Certifying the spin gap of an octahedron in the Hubbard model

The six sites have one orbital each, and the 12 bonds are 1–2–3–4–5, 1–4, 1–5, 1–6, 2–5, 2–6, 3–5, 3–6 and 4–6. The Hamiltonian is H = −t Σ hᵢⱼ + U Σ nᵢ↑nᵢ↓, where hᵢⱼ = Σσ (c†ᵢσ cⱼσ + h.c.) hops along a bond. Here t = 1 and U = 2, so energies are in units of t.

For seven electrons in this finite lattice model, E(S) is the lowest energy with total spin S. Which spin lies lowest, and by how much?

Bounds are rounded outwards (lower ones down, upper ones up, after a tiny safety margin that can shift even round values). Gaps and percentages come from the rounded numbers.

The one-electron levels are −4, 0 (three times) and 2 (twice), so seven free electrons leave an open shell, with five in the three orbitals at 0. That level is spanned by |1⟩ − |3⟩, |2⟩ − |4⟩ and |5⟩ − |6⟩.

S | multiplets | free electrons | E(S) ≤ (numerical eigenvector)
1/2 | 210 | −8.00 | −4.318
3/2 | 84 | −6.00 | −3.188
5/2 | 6 | −4.00 | −1.999

The trial states suggest Δ = E(3/2) − E(1/2) ≈ 1.130, but a positive lower bound on Δ needs a lower bound on E(3/2) above −4.318. We minimize ⟨H⟩ over moments for which ⟨A†B⟩ is a positive semidefinite matrix, and verify the dual solution in interval arithmetic. The sector enters as ⟨A†Z⟩ = 0 for Z = Σnᵢ − 7 and the total Sᶻ − S and S⁺, which annihilate a multiplet's top state. Operators that lead to an impossible sector are set to annihilate the state. Moments are averaged over the 48 permutations of the sites that preserve H. Rung 0 draws A and B from 1, cᵢσ, nᵢ, nᵢ↑nᵢ↓, cᵢ↑cᵢ↓ and the spins Sᵢ, and each later rung adds a family, all together with adjoints, spin-rotated images and i ↔ j.

rung | added | moments | seconds | E(1/2) ≥ | E(3/2) ≥ | Δ ≥ | Δ ≤
0 | – | 23 and 23 | 0.09 | −6.001 | −4.001 | 0.317 | 2.813
1 | nᵢ↓cᵢ↑ on the 6 sites | 31 and 31 | 0.1 | −4.826 | −3.693 | 0.625 | 1.638
2 | Sᶻᵢcⱼ↑ + S⁻ᵢcⱼ↓ on the 12 bonds | 65 and 65 | 0.2 | −4.679 | −3.446 | 0.872 | 1.491
3 | Sᶻᵢcₖ↑ + S⁻ᵢcₖ↓ on the 3 pairs i, k two bonds apart | 76 and 76 | 0.2 | −4.451 | −3.355 | 0.963 | 1.263
4 | c†ᵢσ cⱼσ′ and cᵢσ cⱼσ′ on the 12 bonds | 100 and 100 | 0.5 | −4.420 | −3.261 | 1.057 | 1.232
5 | nᵢcⱼ↑ on the 12 bonds | 136 and 136 | 0.7 | −4.409 | −3.236 | 1.082 | 1.221
6 | c†ⱼ↓cᵢ↑cᵢ↓ on the 12 bonds | 179 and 179 | 1.2 | −4.392 | −3.219 | 1.099 | 1.204

Rung 0 is the first to prove Δ > 0, and the last bracket is 9.3% as wide as the expected gap. For the other spins, a certified diagonalization gives E(5/2) ≥ −2.001. So the ground state is a doublet, and these bounds put every other spin at least 1.099 higher. Here the sectors are small enough for verified Cholesky factorizations of H − E. With the numerical eigenvectors they give −4.3186 ≤ E(1/2) ≤ −4.3185 and −3.1882 ≤ E(3/2) ≤ −3.1881, so 1.1303 ≤ Δ ≤ 1.1305. The differences of each rung's two lower bounds, 1.133, 1.233, 1.096, 1.159, 1.173 and 1.173 from rung 1 on, are only estimates. At rung 6, a rotation-invariant mixture with only ⟨S²⟩ ≥ 15/4 has 88 moments and gives E(3/2) ≥ −3.685, a loss of 0.466. Keeping Sᶻ = 3/2 but dropping the condition on S⁺ gives −3.223, a loss of 0.004.

Some uncertified moments at rung 6, beside the symmetry-averaged trial states', are:

moment | S = 1/2, optimum | S = 1/2, trial | S = 3/2, optimum | S = 3/2, trial
⟨Sᶻ₁⟩ | 0.083 | 0.083 | 0.250 | 0.250
⟨h₁₂⟩ | 0.633 | 0.640 | 0.483 | 0.485
electrons per orbital at −4.000 | 1.984 | 1.983 | 1.986 | 1.988
electrons per orbital at 0.000 | 1.616 | 1.630 | 1.313 | 1.316
electrons per orbital at 2.000 | 0.084 | 0.063 | 0.537 | 0.532

For other values of U the first rungs give these lower bounds on Δ.

U | E(1/2) ≤ | E(3/2) ≤ | difference | rung 1 | rung 2 | rung 3 | rung 4 | rung 5 | rung 6
−8 | −28.081 | −21.366 | 6.715 | 6.326 | 6.405 | 6.493 | 6.644 | 6.671 | 6.693
−2 | −12.308 | −9.735 | 2.573 | 2.386 | 2.435 | 2.508 | 2.559 | 2.566 | 2.569
1 | −6.079 | −4.548 | 1.531 | 1.253 | 1.381 | 1.438 | 1.509 | 1.516 | 1.524
4 | −1.245 | −0.689 | 0.556 | −0.258 | 0.187 | 0.292 | 0.377 | 0.427 | 0.461
8 | 3.755 | 3.808 | 0.053 | −1.060 | −0.397 | −0.299 | −0.241 | −0.178 | −0.130
16 | 12.365 | 12.154 | −0.211 | −1.439 | −0.752 | −0.626 | −0.570 | −0.513 | −0.466